A sum of squares for a compass model in a field on a tetrahedron

Each site has a spin ½ with Pauli matrices X, Y, Z, and a string is a product of these. Enclose the lowest eigenvalue E₀ of
  (a) H = −Z₁Z₂ − Y₁Y₃ − X₁X₄ − X₂X₃ − Y₂Y₄ − Z₃Z₄ − Z₁ − Z₂ − Z₃ − Z₄
  (b) H = Y₁Y₂ + X₁X₃ + Z₁Z₄ + Z₂Z₃ + X₂X₄ + Y₃Y₄ − Z₁ − Z₂ − Z₃ − Z₄
  (c) H = −X₁X₂ − Z₁Z₃ − Y₁Y₄ − Y₂Y₃ − Z₂Z₄ − X₃X₄ − X₁ − X₂ − X₃ − X₄ − Z₁ − Z₂ − Z₃ − Z₄

Bounds are rounded outwards (lower ones down, upper ones up). Percentages come from the rounded numbers as printed.

(a) Giving each term its own lowest eigenvalue, E₀ ≥ −10. The aim is to write the energy as a constant plus squares A†A, whose means cannot be negative. H is unchanged by the site permutations (1 2)(3 4) and (1 3)(2 4). Average the ground state over the group that these generate, and write ≃ between operators that then have equal means. Then H ≃ −2Z₁Z₂ − 2Y₁Y₃ − 2X₁X₄ − 4Z₁. In A†A, two strings with real coefficients leave a cross term only if they commute, and a relative factor i reverses that. Take
  A₁ = 12 − 3Z₁Z₂ − 3X₂X₃ − 3Y₂Y₄ − 8Z₂
    A₁² = 235 − 72Z₁Z₂ − 72X₂X₃ − 72Y₂Y₄ − 192Z₂ + 48Z₁ ≃ 235 − 72Z₁Z₂ − 72X₁X₄ − 72Y₁Y₃ − 144Z₁
Let W = A₁², and compare it with the energy term by term:
operator | coefficient in W | in 36H
Z₁Z₂ | −72 | −72
Y₁Y₃ | −72 | −72
X₁X₄ | −72 | −72
Z₁ | −144 | −144
1 | 235 | 0
So 36H ≃ W − 235. As ⟨W⟩ ≥ 0, E₀ ≥ −235/36 ≥ −6.5278.

For an upper bound, start from the state with Z₁ = Z₂ = Z₃ = Z₄ = 1. With c = cos θ and s = sin θ, U = exp(iθG/2) has U†PU = cP + i·sPG if P anticommutes with G. Apply U in turn for
  G = X₂Y₄, c₁ = 24/25, s₁ = 7/25
  G = X₁Y₃, c₂ = 24/25, s₂ = 7/25
  G = Y₁X₄, c₃ = 40/41, s₃ = −9/41
  G = X₂Y₃, c₄ = 40/41, s₄ = −9/41
Only products of the fixed strings have nonzero means in the starting state, so ⟨Z₁Z₂⟩ = ⟨Z₃Z₄⟩ = c₁c₂c₃c₄ = 36864/42025, ⟨Y₁Y₃⟩ = s₂ = 7/25, ⟨X₁X₄⟩ = −c₂s₃ = 216/1025, ⟨X₂X₃⟩ = −c₂s₄ = 216/1025, ⟨Y₂Y₄⟩ = s₁c₃c₄ + s₂s₃s₄ = 7/25, ⟨Z₁⟩ = c₂c₃ = 192/205, ⟨Z₂⟩ = c₁c₄ = 192/205, ⟨Z₃⟩ = c₂c₄ = 192/205, ⟨Z₄⟩ = c₁c₃ = 192/205. This gives ⟨H⟩ = −36864/42025 − 7/25 − 216/1025 − 216/1025 − 7/25 − 36864/42025 − 192/205 − 192/205 − 192/205 − 192/205 ≤ −6.4821.

Hence −6.5278 ≤ E₀ ≤ −6.4821, a gap of 0.71% of the trial energy's depth below the spectrum's mean (at 0). Numerically (uncertified) E₀ ≈ −6.4983, so the lower bound has 65% of the slack.

(b) Term by term, E₀ ≥ −10. Average as before. Then H ≃ 2Y₁Y₂ + 2X₁X₃ + 2Z₁Z₄ − 4Z₁. Take
  A₁ = 4 − 6Z₂ − 3Z₃ + 3iY₁X₂ − 3iY₂X₄
    A₁†A₁ = 79 − 48Z₂ − 24Z₃ + 36Z₂Z₃ + 36Y₁Y₂ + 36X₂X₄ ≃ 79 − 72Z₁ + 36Z₁Z₄ + 36Y₁Y₂ + 36X₁X₃
Let W = A₁†A₁:
operator | in W | in 18H
Y₁Y₂ | 36 | 36
X₁X₃ | 36 | 36
Z₁Z₄ | 36 | 36
Z₁ | −72 | −72
1 | 79 | 0
So 18H ≃ W − 79. Thus E₀ ≥ −79/18 ≥ −4.3889.

For an upper bound, start from the state with Z₁ = Z₂ = Z₃ = Z₄ = 1. Apply U in turn for
  G = X₃Y₄, c₁ = 3/5, s₁ = −4/5
  G = X₁Y₂, c₂ = 3/5, s₂ = −4/5
  G = Y₂X₄, c₃ = 12/13, s₃ = 5/13
  G = Y₁X₃, c₄ = 4/5, s₄ = 3/5
Then ⟨Y₁Y₂⟩ = s₂ = −4/5, ⟨X₁X₃⟩ = −c₂s₄ = −9/25, ⟨Z₁Z₄⟩ = ⟨Z₂Z₃⟩ = c₁c₂c₃c₄ = 432/1625, ⟨X₂X₄⟩ = −c₂s₃ = −3/13, ⟨Y₃Y₄⟩ = s₁c₃c₄ + s₂s₃s₄ = −252/325, ⟨Z₁⟩ = c₂c₄ = 12/25, ⟨Z₂⟩ = c₂c₃ = 36/65, ⟨Z₃⟩ = c₁c₄ = 12/25, ⟨Z₄⟩ = c₁c₃ = 36/65. This gives ⟨H⟩ = −4/5 − 9/25 + 432/1625 + 432/1625 − 3/13 − 252/325 − 12/25 − 36/65 − 12/25 − 36/65 = −6016/1625 ≤ −3.7021.

Hence −4.3889 ≤ E₀ ≤ −3.7021, a gap of 19% of the trial energy's depth below the spectrum's mean (at 0). Numerically E₀ ≈ −4.2056, so the upper bound has 73% of the slack.

(c) Term by term, E₀ ≥ −14. Average as before. Then H ≃ −2X₁X₂ − 2Z₁Z₃ − 2Y₁Y₄ − 4X₁ − 4Z₁. Take
  A₁ = 10 − 2X₁X₂ − 2Y₂Y₃ − 2Z₂Z₄ − 5X₂ − 5Z₂
    A₁² = 162 − 40X₁X₂ − 40Y₂Y₃ − 40Z₂Z₄ − 100X₂ − 100Z₂ + 20X₁ + 20Z₄ ≃ 162 − 40X₁X₂ − 40Y₁Y₄ − 40Z₁Z₃ − 80X₁ − 80Z₁
Let W = A₁²:
operator | in W | in 20H
X₁X₂ | −40 | −40
Z₁Z₃ | −40 | −40
Y₁Y₄ | −40 | −40
X₁ | −80 | −80
Z₁ | −80 | −80
1 | 162 | 0
So 20H ≃ W − 162. Thus E₀ ≥ −81/10 = −8.1.

For an upper bound, take these blocks side by side (unnormalized, with Z = 1 on ↑):
  5|↑↑↑⟩ + 2|↑↑↓⟩ + 2|↑↓↑⟩ + |↑↓↓⟩ + 2|↓↑↑⟩ + |↓↓↑⟩ on sites 1, 2 and 4, with ⟨X₁⟩ = ⟨X₄⟩ = 8/13, ⟨Z₁⟩ = ⟨Z₄⟩ = 29/39, ⟨X₂⟩ = 28/39, ⟨Y₂⟩ = 0, ⟨Z₂⟩ = 9/13, ⟨X₁X₂⟩ = 6/13, ⟨Y₁Y₄⟩ = 10/39, ⟨Z₂Z₄⟩ = 7/13
  5|↑⟩ + 2|↓⟩ on site 3, with ⟨X₃⟩ = 20/29, ⟨Y₃⟩ = 0, ⟨Z₃⟩ = 21/29
A term's mean is the product of its parts' means in the blocks. This gives ⟨H⟩ = −6/13 − (29/39)·(21/29) − 10/39 − 7/13 − (20/29)·(8/13) − 8/13 − 28/39 − 20/29 − 8/13 − 29/39 − 9/13 − 21/29 − 29/39 = −2926/377 ≤ −7.7612.

Hence −8.1 ≤ E₀ ≤ −7.7612, a gap of 4.4% of the trial energy's depth below the spectrum's mean (at 0). Numerically E₀ ≈ −7.9765, so the upper bound has 64% of the slack.